Traces of powers of H for the XY model on a triangle with a tail

Each site has a spin ½ with Pauli matrices X, Y, Z, and a string is a product of these. From symmetries and four moments of the spectrum, bound the lowest eigenvalue E₀ of
  (a) H = X₁X₂ + X₁X₃ + X₂X₃ + X₃X₄ + Y₁Y₂ + Y₁Y₃ + Y₂Y₃ + Y₃Y₄
  (b) H = −2X₁X₂ − 2X₁X₃ − 2X₂X₃ − 2X₃X₄ + Y₁Y₂ + Y₁Y₃ + Y₂Y₃ + Y₃Y₄

Bounds are rounded outwards (lower ones down, upper ones up). Percentages come from the rounded numbers as printed.

(a) Let τ be the trace divided by 16, which picks out the constant term. Then τ(H) = 0 and τ(H²) = 1 + 1 + 1 + 1 + 1 + 1 + 1 + 1 = 8. The commuting pairs give
  2(X₁X₂)(X₁X₃) = 2X₂X₃
  2(X₁X₂)(X₂X₃) = 2X₁X₃
  2(X₁X₂)(X₃X₄) = 2X₁X₂X₃X₄
  2(X₁X₂)(Y₁Y₂) = −2Z₁Z₂
  2(X₁X₂)(Y₃Y₄) = 2X₁X₂Y₃Y₄
  2(X₁X₃)(X₂X₃) = 2X₁X₂
  2(X₁X₃)(X₃X₄) = 2X₁X₄
  2(X₁X₃)(Y₁Y₃) = −2Z₁Z₃
  2(X₂X₃)(X₃X₄) = 2X₂X₄
  2(X₂X₃)(Y₂Y₃) = −2Z₂Z₃
  2(X₃X₄)(Y₁Y₂) = 2Y₁Y₂X₃X₄
  2(X₃X₄)(Y₃Y₄) = −2Z₃Z₄
  2(Y₁Y₂)(Y₁Y₃) = 2Y₂Y₃
  2(Y₁Y₂)(Y₂Y₃) = 2Y₁Y₃
  2(Y₁Y₂)(Y₃Y₄) = 2Y₁Y₂Y₃Y₄
  2(Y₁Y₃)(Y₂Y₃) = 2Y₁Y₂
  2(Y₁Y₃)(Y₃Y₄) = 2Y₁Y₄
  2(Y₂Y₃)(Y₃Y₄) = 2Y₂Y₄
so H² = 8 + 2X₂X₃ + 2X₁X₃ + 2X₁X₂X₃X₄ − 2Z₁Z₂ + 2X₁X₂Y₃Y₄ + 2X₁X₂ + 2X₁X₄ − 2Z₁Z₃ + 2X₂X₄ − 2Z₂Z₃ + 2Y₁Y₂X₃X₄ − 2Z₃Z₄ + 2Y₂Y₃ + 2Y₁Y₃ + 2Y₁Y₂Y₃Y₄ + 2Y₁Y₂ + 2Y₁Y₄ + 2Y₂Y₄. Pairing equal strings, τ(H³) = 2 + 2 + 2 + 2 + 2 + 2 = 12 and τ(H⁴) = 8² + 2² + 2² + 2² + 2² + 2² + 2² + 2² + 2² + 2² + 2² + 2² + 2² + 2² + 2² + 2² + 2² + 2² + 2² = 136.

By Samuelson's inequality, a value taken by a fraction w of a list is within √(variance·(1/w − 1)) of its mean. With w = 1/16, E₀ ≥ −√(8·15) = −2√30 ≥ −10.9545.

The same inequality holds for the spectrum of (H − 3/2)². For (H − a)², the mean is τ(H²) + a² and the variance is τ(H⁴) − τ(H²)² − 4aτ(H³) + 4a²τ(H²). Here the mean is 8 + 9/4 = 41/4 and the variance is 136 − 64 − 72 + 72 = 72. So (E₀ − 3/2)² ≤ 41/4 + √(72·15) = 41/4 + 6√30, and E₀ ≥ −5.0661.

The best mixed state proportional to (H − b)² has as its energy the lower root of τ(H²)x² − τ(H³)x − τ(H²)². From 8x² − 12x − 64 = 0, E₀ ≤ −2.1761. To do better, take the state with X₁X₂ = Y₁Y₂ = X₃X₄ = Y₃Y₄ = −1. Only products of the fixed strings have nonzero means, so ⟨X₁X₃⟩ = ⟨X₂X₃⟩ = ⟨Y₁Y₃⟩ = ⟨Y₂Y₃⟩ = 0. This gives ⟨H⟩ = −1 − 1 − 1 − 1 = −4.

Hence −5.0661 ≤ E₀ ≤ −4, a gap of 27% of the trial energy's depth below the spectrum's mean (at 0). Numerically (uncertified) E₀ ≈ −4.0000, so the lower bound has all of the slack.

(b) Here τ(H²) = 4 + 4 + 4 + 4 + 1 + 1 + 1 + 1 = 20. The commuting pairs give
  2(−2X₁X₂)(−2X₁X₃) = 8X₂X₃
  2(−2X₁X₂)(−2X₂X₃) = 8X₁X₃
  2(−2X₁X₂)(−2X₃X₄) = 8X₁X₂X₃X₄
  2(−2X₁X₂)(Y₁Y₂) = 4Z₁Z₂
  2(−2X₁X₂)(Y₃Y₄) = −4X₁X₂Y₃Y₄
  2(−2X₁X₃)(−2X₂X₃) = 8X₁X₂
  2(−2X₁X₃)(−2X₃X₄) = 8X₁X₄
  2(−2X₁X₃)(Y₁Y₃) = 4Z₁Z₃
  2(−2X₂X₃)(−2X₃X₄) = 8X₂X₄
  2(−2X₂X₃)(Y₂Y₃) = 4Z₂Z₃
  2(−2X₃X₄)(Y₁Y₂) = −4Y₁Y₂X₃X₄
  2(−2X₃X₄)(Y₃Y₄) = 4Z₃Z₄
  2(Y₁Y₂)(Y₁Y₃) = 2Y₂Y₃
  2(Y₁Y₂)(Y₂Y₃) = 2Y₁Y₃
  2(Y₁Y₂)(Y₃Y₄) = 2Y₁Y₂Y₃Y₄
  2(Y₁Y₃)(Y₂Y₃) = 2Y₁Y₂
  2(Y₁Y₃)(Y₃Y₄) = 2Y₁Y₄
  2(Y₂Y₃)(Y₃Y₄) = 2Y₂Y₄
so H² = 20 + 8X₂X₃ + 8X₁X₃ + 8X₁X₂X₃X₄ + 4Z₁Z₂ − 4X₁X₂Y₃Y₄ + 8X₁X₂ + 8X₁X₄ + 4Z₁Z₃ + 8X₂X₄ + 4Z₂Z₃ − 4Y₁Y₂X₃X₄ + 4Z₃Z₄ + 2Y₂Y₃ + 2Y₁Y₃ + 2Y₁Y₂Y₃Y₄ + 2Y₁Y₂ + 2Y₁Y₄ + 2Y₂Y₄. Pairing equal strings, τ(H³) = −2·8 − 2·8 − 2·8 + 2 + 2 + 2 = −42 and τ(H⁴) = 20² + 8² + 8² + 8² + 4² + 4² + 8² + 8² + 4² + 8² + 4² + 4² + 4² + 2² + 2² + 2² + 2² + 2² + 2² = 904.

With w = 1/16, E₀ ≥ −√(20·15) = −10√3 ≥ −17.3206.

The same inequality holds for the spectrum of (H − 1/2)². Here the mean is 20 + 1/4 = 81/4 and the variance is 904 − 400 + 84 + 20 = 608. So (E₀ − 1/2)² ≤ 81/4 + √(608·15) = 81/4 + 4√570, and E₀ ≥ −10.2587.

From 20x² + 42x − 400 = 0, E₀ ≤ −5.6437. To do better, take these blocks side by side (unnormalized, with Z = 1 on ↑):
  4|↑↑⟩ + 3|↑↓⟩ + 3|↓↑⟩ + 4|↓↓⟩ on sites 1 and 2, with ⟨X₁⟩ = ⟨X₂⟩ = 24/25, ⟨Y₁⟩ = ⟨Y₂⟩ = 0, ⟨X₁X₂⟩ = 1, ⟨Y₁Y₂⟩ = −7/25
  4|↑↑⟩ + 3|↑↓⟩ + 3|↓↑⟩ + 4|↓↓⟩ on sites 3 and 4, with ⟨X₃⟩ = 24/25, ⟨Y₃⟩ = 0, ⟨X₃X₄⟩ = 1, ⟨Y₃Y₄⟩ = −7/25
A term's mean is the product of its parts' means in the blocks. This gives ⟨H⟩ = −2 − 2·(24/25)·(24/25) − 2·(24/25)·(24/25) − 2 − 7/25 − 7/25 = −8.2464.

Hence −10.2587 ≤ E₀ ≤ −8.2464, a gap of 24% of the trial energy's depth below the spectrum's mean (at 0). Numerically E₀ ≈ −8.5498, so the lower bound has 85% of the slack.